9 repelling beads joined by 11 springs

Classical beads a to i move in three dimensions. Each of the springs ab, ah, bc, bh, bi, cd, de, ef, fg, gh, hi has the energy r²/2, and each of the 36 pairs of beads adds 1/r, r being their distance. Springs can cross. Enclose the lowest energy E₀.

Bounds are rounded outwards (lower ones down, upper ones up), the best c down, and energies in other dimensions up. Gaps come from the printed bounds.

For any w > 0, 1/r ≥ m(w) − wr²/2 with m = (3/2)w^(1/3), and equality at w = 1/r³. Giving each pair a weight w leaves Σ m(w) plus a quadratic form in the positions, with the matrix Ω = L − L(w), where L is the springs' graph Laplacian and L(w) that of the weights. So Ω ⪰ 0 proves E₀ ≥ Σ m(w).

Equal weights. The degrees are 2, 4, 2, 2, 2, 2, 2, 4, 2, and det(λ − L) = λ(λ − 2)²(λ³ − 9λ² + 22λ − 9)(λ³ − 9λ² + 22λ − 13). Its lowest nonzero root, 0.50914, must cover the eigenvalue 9w of L(w), so w = 0.05657 (rounded down) and E₀ ≥ 20.72.

Paths. There are 11, 12, 11, 2 pairs at graph distances D = 1, 2, 3, 4. Try w = c/D³. By Cauchy–Schwarz a pair's r² is at most D times the sum of r² along a shortest path, so it loads each spring there by c/D², shared equally among such paths. The loads, divided by c, are
bc gh: 1 + 4/4 + 5/9 + 1/16 = 2.6181
cd fg: 1 + 2/4 + 5/9 + 1/16 = 2.1181
de ef: 1 + 2/4 + 3/9 + 1/16 = 1.8958
bh: 1 + 2/4 + 3/9 = 1.8333
ab ah bi hi: 1 + (3/2)/4 + 1/9 + (1/2)/16 = 1.5174
Loads up to 1 keep Ω ⪰ 0, so c ≈ 0.3820. The unrounded c gives m ≈ 1.0883, 0.5442, 0.3628, 0.2721 and E₀ ≥ 23.03. Testing Ω directly allows c = 0.5097, for 25.36.

Free weights. E is convex in the Gram matrix of the beads, so its minimum in 8 dimensions is easy to find, and its unrounded distances give the best w, here rounded down.
pairs | D | r | w | m
ab ah bi hi | 1 | 1.161 | 0.639 | 1.2920
bc gh | 1 | 1.499 | 0.297 | 1.0008
bh | 1 | 1.131 | 0.69 | 1.3255
cd fg | 1 | 1.326 | 0.428 | 1.1304
de ef | 1 | 1.275 | 0.482 | 1.1761
ac ag ci gi | 2 | 2.477 | 0.0657 | 0.6053
ai | 2 | 1.560 | 0.263 | 0.9610
bd fh | 2 | 2.637 | 0.0545 | 0.5687
bg ch | 2 | 2.306 | 0.0814 | 0.6501
ce eg | 2 | 2.337 | 0.0783 | 0.6417
df | 2 | 2.253 | 0.0874 | 0.6657
ad af di fi | 3 | 3.503 | 0.0232 | 0.4278
be eh | 3 | 3.223 | 0.0298 | 0.4650
bf dh | 3 | 3.083 | 0.0341 | 0.4864
cf dg | 3 | 2.807 | 0.0451 | 0.5339
cg | 3 | 2.717 | 0.0498 | 0.5519
ae ei | 4 | 3.899 | 0.0168 | 0.3842
Ω has the diagonal 0.264, 1.535, 0.889, 0.823, 0.786, 0.823, 0.889, 1.535, 0.264, and exact elimination finds only the positive pivots 0.264, 1.04, 0.512, 0.271, 0.123, 0.01, 0.006, 0.002. So E₀ ≥ 26.879. Weights of 14 digits (<0.01 s) give 26.890253, and with the best of 150 descents in 3D,
26.890253 ≤ E₀ ≤ 26.890254.

Relative to the upper bound, the gap is 23% with equal weights, 14% with paths, 5.7% with the best c and under 0.0001% with free weights. The relaxed optimum spans 3 dimensions (numerically), with Σx² = 17.2, 6.87, 1.22 along its principal axes. The best energies found in 1D (34.1821) and in 2D (27.3176) obey the same bound.